Barta's bound for the XY model on a 10-site fragment of the face-centred cubic lattice

For 10 spins 1/2, H = Σ (−SᵢˣSⱼˣ − SᵢʸSⱼʸ) over 18 bonds: 1–2, 1–3, 1–4, 2–3, 2–4, 3–4, 3–6, 3–7, 4–7, 5–6, 5–8, 5–9, 6–8, 6–9, 6–10, 7–10, 8–9, 9–10. Bound the lowest energy E with total Sᶻ = 0, and the step from E to the lowest energy with Sᶻ = 1.

Bounds are rounded outwards (lower ones down, upper ones up) unless marked “about”, and the stars' minima are rounded down. Errors and the step's range come from the printed bounds.

Every exchange element is −1/2, though the graph has odd loops, so E ≥ min Hψ/ψ for any ψ > 0 on the 252 configurations with 5 spins down. If a counts antiparallel bonds, ψ = 1 has Hψ/ψ = −0.5a. As a is at most 14 and averages 18×2×5×5/(10×9) = 10, −7 ≤ E ≤ −5.000.

Take ψ = tᵃ with t = 1.11. Exchanging an antiparallel bond's spins adds −½t^(the change in a) to the diagonal energy. The worst configuration at each a:
a | configurations | down spins of the worst | Hψ/ψ
14 | 2 | {1,2,6,7,9} | −½(4t⁻¹ + 4t⁻² + 2t⁻³ + 4t⁻⁴) ≥ −5.474
13 | 8 | {1,2,5,6,7} | −½(t + 1 + 3t⁻¹ + 5t⁻² + t⁻³ + 2t⁻⁴) ≥ −5.460
12 | 32 | {1,3,5,7,9} | −½(6 + 6t⁻¹) ≥ −5.703
11 | 64 | {1,3,5,6,7} | −½(t² + 3t + 5 + 2t⁻¹) ≥ −5.682
10 | 70 | {3…7} | −½(3t² + 4t + 3) ≥ −5.569
9 | 36 | {1,2,3,5,6} | −½(t⁴ + t² + 5t + 2) ≥ −5.151
8 | 20 | {1,2,4,5,8} | −½(t³ + 4t² + 3t) ≥ −4.814
7 | 4 | {1,2,3,4,9} | −½(t⁴ + t³ + t² + 4t⁻¹) ≥ −3.861
6 | 14 | {1…5} | −½(t⁴ + t³ + t² + t + 2) ≥ −3.614
2 | 2 | {1,2,3,4,7} | −½(t⁸ + t⁴) ≥ −1.912
So E ≥ −5.703. Raising t worsens the row a = 11, and lowering it a = 12. Numerically, those values of a hold 36% and 24% of the true state's weight.

For comparison, a star of d bonds with Sᶻ = m has its lowest level at −Δ/4 − ½√((d+1)²/4 + (Δ² − 1)m²) if |m| ≤ (d − 1)/2, where Δ = 0 is the zz coupling. Its polarized states, at Δd/4, lie higher. H is half the sum of the stars of 3, 4 and 5 bonds around every site, with the minima −4/4, −½√(2.5² − 1×0.5²) and −6/4, so E ≥ ½(−6×1 − 2×1.225 − 2×1.5) = −5.725.

The eigenvector certifies −5.33842 ≤ E ≤ −5.33841. Barta's and Rayleigh's bounds, each optimized, with parameters counted after symmetry and errors relative to that upper end:
  tᵃ (1 parameter): −5.691 (6.6%) and −5.258 (1.5%)
  a factor per bond (8 parameters): −5.432 (1.8%) and −5.319 (0.36%)
  + pairs at distance 2 (12 parameters): −5.374 (0.67%) and −5.33749 (0.017%)
  + all pairs (13 parameters): −5.368 (0.55%) and −5.33751 (0.017%)
Rayleigh's best t is about 1.194, and at its unrounded value Barta's bound is about −6.0.

With 4 spins down, such functions give [−5.197, −5.1376]. So by them alone the step lies between −5.197 + 5.33751 = 0.14051 and −5.1376 + 5.368 = 0.2304. That sector's eigenvector certifies [−5.13868, −5.13867], and the two eigenvectors narrow the difference to [0.19973, 0.19975].